A moment hierarchy for spins 1/2 on a ring of 24

All 24 sites have spin s = 1/2. H = Σ J Sᵢ·Sⱼ over 24 bonds:
J = 1 on the path 1–2–…–24, 1–24
It has 1.7×10⁷ states and 48 site symmetries. Enclose its ground-state energy E₀.

Bounds are rounded outwards (lower ones down, upper ones up). Gaps and percentages come from the printed bounds.

Luttinger–Tisza. The matrix J has det(x − J) = x²(x + 2)(x + 1)²(x − 1)²(x − 2)(x² − 3)²(x² − 2)²(x⁴ − 4x² + 1)². Its lowest eigenvalue is −2, so J + μ ⪰ 0 for μ = 2. Then H + ½Σ μSᵢ² is a sum of squares, and E₀ ≥ −½Σ μ s(s+1) = −½(24×2×0.75) ≥ −18.000. With s² instead, unentangled states have ⟨H⟩ ≥ −6.000.

Or split H into solvable pieces and their symmetry images, and add up the minima. S(A) sums the spins on the sites A:
  0.5 S₁·S(2,24) ≥ −0.5×(1/2)×(1 + 1) = −0.5 [24 images]
Pairs in several pieces get their full J: 2×0.5 = 1 on 1–2 (and pairs equivalent by symmetry). So E₀ ≥ −24×0.5 = −12. Luttinger–Tisza's optimum would make 0.5 S₁·S(2,24) ≈ −0.75, below its minimum.

Singlets on 1–24, 2–3, 4–5, 6–7, 8–9, 10–11, 12–13, 14–15, 16–17, 18–19, 20–21, 22–23 give E₀ ≤ −12×0.75 = −9.

Matrix-product states of spin 0 keeping 10, 30 and 100 multiplets (1 s) certify E₀ ≤ −10.667, −10.6700 and −10.6700. From below, minimize ⟨H⟩ over moments that obey ⟨O†O⟩ ≥ 0 for O in a growing span of operators, and two commutator conditions that any ground state meets. Quadratics are Sᵢ·Sⱼ, Sᵢ×Sⱼ and the symmetric traceless tensors SᵢᵃSⱼᵇ. Gaps are relative to the best trial energy, −10.6700:
  the identity and the 24 spins, which is Luttinger–Tisza with the best μ (12 moments, <0.1 s): E₀ ≥ −18.000, gap 69%
  + quadratics on the 24 bonds (45 moments, <0.1 s): E₀ ≥ −10.786, gap 1.1%
  + quadratics on 48 pairs within distance 2 (105 moments, 0.1 s): E₀ ≥ −10.785, gap 1.1%
  + quadratics on all 276 pairs (774 moments, 3 s): E₀ ≥ −10.693, gap 0.22%
  + ⟨[H, Sᵢ·Sⱼ×Sₖ]⟩ = 0 (774 moments, 3 s): E₀ ≥ −10.683, gap 0.12%
  + ⟨[O†, [H, O]]⟩ ≥ 0 (774 moments, 9 s): E₀ ≥ −10.6770, gap 0.066%
  + Sᵢ(Sⱼ·Sₖ) and Sᵢ·Sⱼ×Sₖ on connected sites (881 moments, 8 s): E₀ ≥ −10.6711, gap 0.010%
So −0.44463 ≤ E₀/24 ≤ −0.44458. Entanglement gains at least −6 + 10.67 = 4.67, and the enclosure's width, 0.0011, is 0.024% of that.

The quadratics gain 7.307 in reaching −10.693. That bound falls to −10.706 (under 1% of the gain lost) without Sᵢ·Sⱼ, falls to −10.712 (under 1% of the gain lost) without Sᵢ×Sⱼ and falls to −10.707 (under 1% of the gain lost) without the tensors.

Uncertified mean ⟨Sᵢ·Sⱼ⟩ in the last relaxation (trial state in brackets), for 240 of the 276 pairs:
  distance 1: −0.445 (−0.445) on 24 pairs like 1–2
  distance 2: 0.183 (0.183) on 24 pairs like 1–3
  distance 3: −0.154 (−0.154) on 24 pairs like 1–4
  distance 4: 0.107 (0.108) on 24 pairs like 1–5
  distance 5: −0.098 (−0.099) on 24 pairs like 1–6
  distance 6: 0.080 (0.080) on 24 pairs like 1–7
  distance 7: −0.077 (−0.077) on 24 pairs like 1–8
  distance 8: 0.067 (0.067) on 24 pairs like 1–9
  distance 9: −0.067 (−0.067) on 24 pairs like 1–10
  distance 10: 0.061 (0.061) on 24 pairs like 1–11
The pieces' gap of 12% arises as the trial state's unrounded correlations give 0.5 S₁·S(2,24) ≈ −0.44 against −0.5.

With ⟨H⟩ at most the trial energy, quadratics and commutators certify that in any ground state ⟨Sᵢ·Sⱼ⟩, averaged over the 24 pairs like 1–3, is in [0.181, 0.186], out of [−0.75, 0.25]. Likewise S(S+1) ≤ 0.2, so the total spin is 0. As no loop is frustrated, Lieb–Mattis agrees.